Ground-space overlaps and the gap of a qutrit chain with a matrix-product ground state

On an infinite chain with the states |0⟩, |1⟩, |2⟩, Ω has amplitudes ⋯A(s₁)A(s₂)⋯, where
A(0) = [[1,2], [−1,2]]
A(1) = [[2,0], [0,−1]]
A(2) = [[0,1], [2,0]]
In H = Σhᵢ, each h projects 2 adjacent sites on the kernel of their density matrix in Ω. Bound the bulk gap Δ.

All bounds are rounded outwards (lower ones down, upper ones up). Percentages come from the printed bounds.

The entries of A(s₁)A(s₂) give the 2-site states that occur in Ω:
(1,1): −|00⟩ + 2|01⟩ + 4|02⟩ + 2|10⟩ + 4|11⟩ − |20⟩ + 2|22⟩
(1,2): 6|00⟩ − 2|01⟩ + |02⟩ + 4|10⟩ + 2|12⟩ + 2|20⟩ − |21⟩
(2,1): −3|00⟩ − 2|01⟩ + 4|02⟩ + |10⟩ − 2|12⟩ + 2|20⟩ + 4|21⟩
(2,2): 2|00⟩ − 2|01⟩ − |02⟩ − 2|10⟩ + |11⟩ + 4|20⟩ + 2|22⟩
They span 4 of 9 dimensions. Products of length 2 span all 2×2 matrices and 3 sites have exactly 4 zero-energy states. So on any longer stretch those differ only by their end indices, and Ω is the infinite chain's only one.

Lower bounds. Let εₘ be the least nonzero level of m consecutive terms with open ends. Terms more than 1 apart commute, so their products are ≥ 0, and ‖h‖ ≤ 1. Squaring the block and adding its translates, as Knabe did, then gives Δ ≥ (mεₘ − 1)/(m − 1). Gosset and Mozgunov's weights j(m + 1 − j) on the terms give (35/32)(ε₅ − 1/7) at m = 5. A semidefinite program also finds a γ for which H² − γH splits into positive m-term pieces and positive distant products, so Δ ≥ γ.
m | largest matrix | εₘ ≥ | Knabe | Gosset–Mozgunov | unknowns in the program | γ | seconds
2 | 27 | 0.2751 | none | none | 15 | fails (≈ −0.087) | <0.01
3 | 81 | 0.2964 | none | none | 276 | 0.182 | 0.08
4 | 243 | 0.2912 | 0.0549 | 0.108 | 3003 | 0.2135 | 7
5 | 729 | 0.2788 | 0.0985 | 0.148 | – | not run | 0.5

The transfer map E(X) = ΣA(s)XA(s)ᵀ is [[5,2,2,5], [−1,0,0,4], [−1,0,0,4], [5,−2,−2,5]] on X₁₁,X₁₂,X₂₁,X₂₂. From x(x − 10)(x² + 20) = 0 its top eigenvalue is λ = 10, with left eigenvector L = diag(1, 1) and right R = [[22,5], [5,18]]. The next in modulus is 4.47e^(±0.50πi), so the correlation length is 1.24.

Inner products of n-site ground states are entries of Eⁿ:
E²: [[46,0,0,66], [15,−10,−10,15], [15,−10,−10,15], [54,0,0,34]]
E³: [[560,−40,−40,560], [170,0,0,70], [170,0,0,70], [440,40,40,440]]
E⁴: [[5680,0,0,5280], [1200,200,200,1200], [1200,200,200,1200], [4320,0,0,4720]]
E⁵: [[54800,800,800,54800], [11600,0,0,13600], [11600,0,0,13600], [45200,−800,−800,45200]]
They fix δ = ‖G_XY G_YZ − G_XYZ‖, where G projects on the zero-energy states of adjacent stretches X, Y, Z. Following Fannes, Nachtergaele and Werner, cover the chain by blocks XY of m terms, s = |X| = |Z| sites apart. Each is at least εₘ(1 − G), and those projectors add up to an operator with gap at least 1 − 2δ. Averaging over the s placements gives Δ ≥ (s/m)εₘ(1 − 2δ):
2+1+2 sites: δ ≤ 0.568, no bound
2+2+2 sites: δ ≤ 0.219, Δ ≥ (2/3)·0.2964·0.562 ≥ 0.111
3+2+3 sites: δ ≤ 0.213, Δ ≥ (3/4)·0.2912·0.574 ≥ 0.125
3+3+3 sites: δ ≤ 0.106, Δ ≥ (3/5)·0.2788·0.788 ≥ 0.131
Nachtergaele's martingale method instead sorts an excitation by the leftmost site Z at which it leaves the ground space. If YZ has n sites and m terms, X is infinite and δ√n < 1, then Δ ≥ εₘ(1 − δ√n)²/m:
∞+2+1 sites: δ ≤ 0.213, δ√3 ≤ 0.369, Δ ≥ 0.2751·0.631²/2 ≥ 0.0547
∞+3+1 sites: δ ≤ 0.101, δ√4 ≤ 0.202, Δ ≥ 0.2964·0.798²/3 ≥ 0.0629
∞+4+1 sites: δ ≤ 0.0415, δ√5 ≤ 0.093, Δ ≥ 0.2912·0.907²/4 ≥ 0.0598
∞+5+1 sites: δ ≤ 0.0201, δ√6 ≤ 0.05, Δ ≥ 0.2788·0.95²/5 ≥ 0.0503

One site has density matrix [[188,33,17], [33,106,0], [17,0,106]]/400. A single mode Σₓe^(ikx)(Oₓ − ⟨O⟩)Ω is orthogonal to Ω, so Δ is at most its energy f/S, where f and S are the Fourier sums over all x of ⟨O₀†HOₓ⟩ and of the connected Cₓ = ⟨O₀†Oₓ⟩. Cₓ and S come from unrounded values:
O | ⟨O⟩ | C₀, C₁, C₂ | f | k | S | Δ ≤
|0⟩⟨0| | 47/100 | 0.249, −0.0159, −0.0159 | 0.326 − 0.0642 cos k | π/2 | 0.289 | 1.13
|0⟩⟨1| | 33/400 | 0.258, −0.00631, −0.0433 | 0.2617 − 0.01146 cos k | π/2 | 0.3665 | 0.715
|0⟩⟨2| | 17/400 | 0.263, 0.0374, −0.0379 | 0.241 + 0.0546 cos k | π/2 | 0.358 | 0.674
|1⟩⟨0| | 33/400 | 0.463, −0.00631, −0.0433 | 0.5568 + 0.01207 cos k | π/2 | 0.5715 | 0.975
|1⟩⟨1| | 53/200 | 0.195, 0.0223, −0.00698 | 0.258 + 0.0637 cos k | π/2 | 0.212 | 1.22
|1⟩⟨2| | 0 | 53/200, −53/1000, 0 | 0.323 − 0.0711 cos k | π | 371/1000 | 1.07
|2⟩⟨0| | 17/400 | 0.468, 0.0374, −0.0379 | 0.590 + 0.0399 cos k | π/2 | 0.563 | 1.05
|2⟩⟨1| | 0 | 53/200, −53/1000, 0 | 0.307 − 0.0430 cos k | π | 371/1000 | 0.944
|2⟩⟨2| | 53/200 | 0.195, −0.0302, −39/40000 | 0.2532 − 0.01919 cos k | 2π/3 | 0.2387 | 1.11
Optimizing a plane wave of one tensor that replaces the A's on 1, 2, 3, 4, 5 sites (8, 24, 72, 216, 648 parameters, 2 s) gives Δ ≤ 0.231, 0.2225, 0.2214, 0.2212, 0.2212 at k = π/2.

So 0.2135 ≤ Δ ≤ 0.2212, a width of 3.5% of the upper bound. Overlapping blocks reach 59% of the upper bound, and the martingale method 28%.